# Anderson's bound from overlapping clusters, with boundary terms: the out-of-plane π electrons of triacetylene with its C4–C5–C6 angle at 95°

Triacetylene (C₆H₂, SMILES C#CC#CC#C, with its heavy atoms numbered from the left), with its C4–C5–C6 angle set to 95°. Bond lengths in Å: C1–C2, C5–C6 1.21; C3–C4 1.22. We keep 6 electrons in 6 atom-centred combinations of RHF/6-31G orbitals, and freeze the other 32. They are 1 = p(C1), 2 = p(C2), 3 = p(C3), 4 = p(C4), 5 = p(C5), 6 = p(C6). Only the Coulomb integrals (pp|qq) are kept, and the mean field of the others is included in h. Off-diagonal elements of h that are smaller than 30 millihartree are dropped.

H = Σ h_pq E_pq + ½ Σ (pq|rs) (E_pq E_rs − δ_qr E_ps), where E_pq = a†_p↑ a_q↑ + a†_p↓ a_q↓. It is defined by these rounded integrals, in units of 10 millihartree, with h_pq = h_qp and (pq|rs) = (qp|rs) = (rs|pq). Any others are zero.
h11 = −124, h22 = −151, h33 = −162, h44 = −168, h55 = −147, h66 = −149, h12 = −19, h13 = 3, h23 = −16, h24 = 3, h34 = −19, h35 = 3, h45 = −15, h56 = −18
(11|11) = 63, (11|22) = 36, (11|33) = 20, (11|44) = 14, (11|55) = 10, (11|66) = 10, (22|22) = 66, (22|33) = 34, (22|44) = 20, (22|55) = 13, (22|66) = 12, (33|33) = 66, (33|44) = 36, (33|55) = 20, (33|66) = 17, (44|44) = 66, (44|55) = 34, (44|66) = 25, (55|55) = 66, (55|66) = 35, (66|66) = 63

Proved bounds are rounded outwards, and the gaps between them come from the printed numbers. Means, estimates and other approximate numbers below are rounded one at a time, so a list of them can miss its exact total in the last digit, and one that shows as zero may just be small. The bounds and gains that are used to compare choices come from unrounded coefficients, so a proof with rounded ones can differ from them. Choices that are combined are tuned again together, so their gains do not simply add.

The aim is to bound the lowest energy E of 6 electrons from below. If H is a sum of terms H_c on small clusters, and each has the lowest level e_c, then every H_c − e_c is a sum of squares, and E ≥ Σ e_c. Let z1 = E_11 − 1 be the excess of electrons in orbital 1, S1 its spin, T12 = E_12 + E_21 a hop and P12 = (E_12² + E_21²)/2 a pair hop, and so on.

## A trial state

For an upper bound use a Gutzwiller state ψ. Start from the determinant with these molecular orbitals, given as unnormalized combinations of orbitals 1 to 6:
two electrons in each of (1, 0, −3, 1, 11, 20), (−3, 2, 18, 20, 4, −1) and (20, 16, 4, −2, −1, 0)
Expand it in occupations of the original orbitals, and multiply each term by g_p for every doubly occupied p, with g = (0.5, 0.95, 0.7, 0.7, 0.9, 0.55).
Summing exactly over its determinants gives ⟨z⟩ ≈ (−0.06, 0.04, −0.04, 0.06, −0.21, 0.21) and E ≤ −651.61.

## Making H short-ranged

Choose a few clusters so that every hop and exchange integral lies in one, preferring those whose couplings are strong and share an orbital: A = {1, 2, 3}, B = {2, 3, 4}, C = {3, 4, 5} and D = {4, 5, 6}. We allow at most four clusters of three orbitals, and stop sooner if an extra one would add little in that respect.
In terms of the z, H has the constant −565, the linear terms −2.5 z1 − 3 z2 − 2 z3 − 6 z4 − 2 z5 − 18.5 z6, and the repulsion ½ Σ J_pq z_p z_q, with J_pq = (pp|qq). The repulsion reaches beyond the clusters, so split it into a part that fits inside them and a long-ranged part W(z) that is a sum of squares when the charges add up to zero. The more is kept inside, the less is lost with W. Tuned numerically for clusters that share each term equally, and rounded, the part inside is
15.8 z1² + 4.7 z2² + 9.2 z3² + 9.7 z4² + 8.1 z5² + 13.2 z6² − 5.6 z1 z2 − 6.3 z1 z3 − 9.2 z2 z3 − 6.7 z2 z4 − 5.1 z3 z4 − 3.7 z3 z5 − 4.1 z4 z5 − 3.6 z4 z6 − 7.2 z5 z6
Exact elimination shows that the rest, W, is nonnegative for charges that add up to zero. So W(z − m) ≥ 0 for m = (−0.1, 0, 0, 0.1, −0.2, 0.2), which is near ⟨z⟩ and has the same sum as z. Dropping that square leaves W(z) − W(z − m), which has at most a constant and terms that are linear in z. Since Σ z = 0, we can also take a tuned chemical potential μ = −11.4 from every linear term and put it in the constant, which matters because the number of electrons in a cluster is not fixed. Then
H ≥ −565.1 + 7.16 z1 + 6.71 z2 + 9.54 z3 + 6.76 z4 + 10.69 z5 − 6.36 z6 + 15.8 z1² + 4.7 z2² + 9.2 z3² + 9.7 z4² + 8.1 z5² + 13.2 z6² − 5.6 z1 z2 − 6.3 z1 z3 − 9.2 z2 z3 − 6.7 z2 z4 − 5.1 z3 z4 − 3.7 z3 z5 − 4.1 z4 z5 − 3.6 z4 z6 − 7.2 z5 z6 − 19 T12 + 3 T13 − 16 T23 + 3 T24 − 19 T34 + 3 T35 − 15 T45 − 18 T56

## Equal shares

Divide each term about equally among the clusters that contain it:
HA = 7.16 z1 + 3.4 z2 + 3.2 z3 + 15.8 z1² + 2.4 z2² + 3.1 z3² − 5.6 z1 z2 − 19 T12 − 6.3 z1 z3 + 3 T13 − 4.6 z2 z3 − 8 T23
HB = 3.31 z2 + 3.2 z3 + 2.3 z4 + 2.3 z2² + 3.1 z3² + 3.2 z4² − 4.6 z2 z3 − 8 T23 − 6.7 z2 z4 + 3 T24 − 2.5 z3 z4 − 9.5 T34
HC = 3.14 z3 + 2.3 z4 + 5.3 z5 + 3 z3² + 3.2 z4² + 4 z5² − 2.6 z3 z4 − 9.5 T34 − 3.7 z3 z5 + 3 T35 − 2 z4 z5 − 7.5 T45
HD = 2.16 z4 + 5.39 z5 − 6.36 z6 + 3.3 z4² + 4.1 z5² + 13.2 z6² − 2.1 z4 z5 − 7.5 T45 − 3.6 z4 z6 − 7.2 z5 z6 − 18 T56

| cluster | lowest level, rounded down, with its three best numbers of electrons |
| --- | --- |
| A | −30.5 with 2 (singlet); −30.9 with 3 (doublet); −27.63 with 4 (singlet) |
| B | −19.67 with 2 (singlet); −19.64 with 3 (doublet); −19.64 with 4 (singlet) |
| C | −19.62 with 2 (singlet); −19.6 with 3 (doublet); −17.27 with 4 (singlet) |
| D | −28.43 with 2 (singlet); −29.42 with 3 (doublet); −26.11 with 4 (singlet) |

So E ≥ −565.1 − 30.9 − 19.67 − 19.62 − 29.42 = −664.71.

## Where the clusters disagree

The bound can be low because we dropped a square, or because the separate ground states of the clusters fail to fit together into one state of all the electrons. To fit, they must at least agree about the orbitals that they share. We compare seven types of operator on those orbitals: charges, squared charges, products of charges, hops, spin couplings, pair hops and hops times charges, by which we mean (z_p + z_q) T_pq. Here are the means in those ground states, for up to three operators of each type, on which they differ most.

| operator | in each cluster | in ψ |
| --- | --- | --- |
| z2 | 0.08 in A, −0.68 in B | 0.04 |
| z4 | −0.36 in B, 0.08 in C, −0.02 in D | 0.06 |
| z5 | −0.70 in C, −0.14 in D | −0.21 |
| z3² | 0.10 in A, 0.45 in B, 0.49 in C | 0.35 |
| z4² | 0.47 in B, 0.45 in C, 0.11 in D | 0.35 |
| z5² | 0.72 in C, 0.39 in D | 0.39 |
| z2 z3 | −0.07 in A, −0.19 in B | −0.04 |
| T23 | 0.70 in A, 1.13 in B | 0.56 |
| S2·S3 | −0.08 in A, −0.12 in B | −0.04 |
| (z2 + z3) T23 | −0.02 in A, −0.47 in B | −0.01 |
| (z3 + z4) T34 | −0.31 in B, −0.28 in C | 0.01 |
| z4 z5 | −0.22 in C, −0.07 in D | −0.05 |
| T45 | 1.11 in C, 0.74 in D | 0.56 |
| S4·S5 | −0.12 in C, −0.08 in D | −0.04 |
| (z4 + z5) T45 | −0.44 in C, −0.11 in D | −0.05 |

Adding x times an operator to one cluster and taking it from another leaves the sum unchanged. To first order it raises the bound by x times the difference of the means, so it should be added where its mean is larger. But that holds only until another level of a cluster becomes its lowest, which can be almost at once, as tuning μ tends to leave two levels nearly tied. So the means are only a guide. Even operators that aren't in H can be moved.

Here is the bound when some types of operator may be moved in the best way, with μ and the split of the repulsion tuned again each time (computed, not proved). With exactly equal shares it is about −664.59, and all the types together would give about −656.80. To find which of them matter, add them one at a time, best first. Stop at four, or once all the rest would gain less than 1 millihartree or 8% of the remaining gap to the upper bound. Besides rounding, two things can make a proof fall short of these bounds: its tuning favours small coefficients, and leaves W a safety margin.

Alone: charges, −663.84; squared charges, −659.82; products of charges, −664.06; hops, −663.86; spin couplings, −664.30; pair hops, −664.34; hops times charges, −664.40. Take the squared charges.

Adding next: charges, −658.82; products of charges, −658.88; hops, −658.12; spin couplings, −659.29; pair hops, −658.99; hops times charges, −659.73. Take the hops.

Adding next: charges, −656.92; products of charges, −658.01; spin couplings, −658.06; pair hops, −658.11; hops times charges, −658.00. Take the charges.

## A second bound

Tuned again for that choice, and rounded, the part inside is
28.2 z1² + 27.1 z2² + 21.3 z3² + 20.9 z4² + 25.8 z5² + 24.7 z6² + 27.4 z1 z2 + 6.3 z1 z3 + 16.7 z2 z3 + 2.3 z2 z4 + 12.3 z3 z4 + 1.4 z3 z5 + 15 z4 z5 + 7.7 z4 z6 + 21.6 z5 z6
Exact elimination shows that the new W is also nonnegative for charges that add up to zero. With the same m, and μ = −12.6,
H ≥ −565.004 + 10.84 z1 + 10.31 z2 + 11.28 z3 + 7.28 z4 + 11.3 z5 − 5.13 z6 + 28.2 z1² + 27.1 z2² + 21.3 z3² + 20.9 z4² + 25.8 z5² + 24.7 z6² + 27.4 z1 z2 + 6.3 z1 z3 + 16.7 z2 z3 + 2.3 z2 z4 + 12.3 z3 z4 + 1.4 z3 z5 + 15 z4 z5 + 7.7 z4 z6 + 21.6 z5 z6 − 19 T12 + 3 T13 − 16 T23 + 3 T24 − 19 T34 + 3 T35 − 15 T45 − 18 T56

Letting the squared charges, hops and charges move, and rounding, gives
HA = 10.84 z1 + 8.4 z2 + 0.7 z3 + 28.2 z1² + 27.4 z2² − 1.8 z3² + 27.4 z1 z2 − 19 T12 + 6.3 z1 z3 + 3 T13 + 8.3 z2 z3 − 10.6 T23
HB = 1.91 z2 + 6.8 z3 + 3.8 z4 − 0.3 z2² + 18.5 z3² + 5.7 z4² + 8.4 z2 z3 − 5.4 T23 + 2.3 z2 z4 + 3 T24 + 6.2 z3 z4 − 10.2 T34
HC = 3.78 z3 + 3.2 z4 + 1.5 z5 + 4.6 z3² + 17 z4² − 0.1 z5² + 6.1 z3 z4 − 8.8 T34 + 1.4 z3 z5 + 3 T35 + 7.5 z4 z5 − 4.9 T45
HD = 0.28 z4 + 9.8 z5 − 5.13 z6 − 1.8 z4² + 25.9 z5² + 24.7 z6² + 7.5 z4 z5 − 10.1 T45 + 7.7 z4 z6 + 21.6 z5 z6 − 18 T56

| cluster | lowest level, rounded down, with its three best numbers of electrons |
| --- | --- |
| A | −31.3 with 2 (singlet); −31.29 with 3 (doublet); −31.31 with 4 (singlet) |
| B | −16.22 with 2 (singlet); −16.23 with 3 (doublet); −16.15 with 4 (singlet) |
| C | −14.18 with 2 (singlet); −14.19 with 3 (doublet); −14.15 with 4 (singlet) |
| D | −30.31 with 2 (singlet); −30.35 with 3 (doublet); −30.34 with 4 (singlet) |

So E ≥ −565.004 − 31.31 − 16.23 − 14.19 − 30.35 = −657.084.

The lower bound is at most 5.48 below the upper bound. Evaluating each nonnegative part in ψ shows where that slack lies.

| part | slack |
| --- | --- |
| the dropped square W(z − m) | 0.50 |
| cluster A, above its lowest level | 0.85 |
| cluster B, above its lowest level | 1.71 |
| cluster C, above its lowest level | 1.58 |
| cluster D, above its lowest level | 0.83 |
| rounding of the total and of the rows above | 0.01 |

## Result

So, rounding outwards, −657.09 ≤ E ≤ −651.61 is proved for this Hamiltonian. The window is 5.48 wide (about 55 millihartree). Diagonalizing in floating point gives E ≈ −652.43, which isn't part of the proof.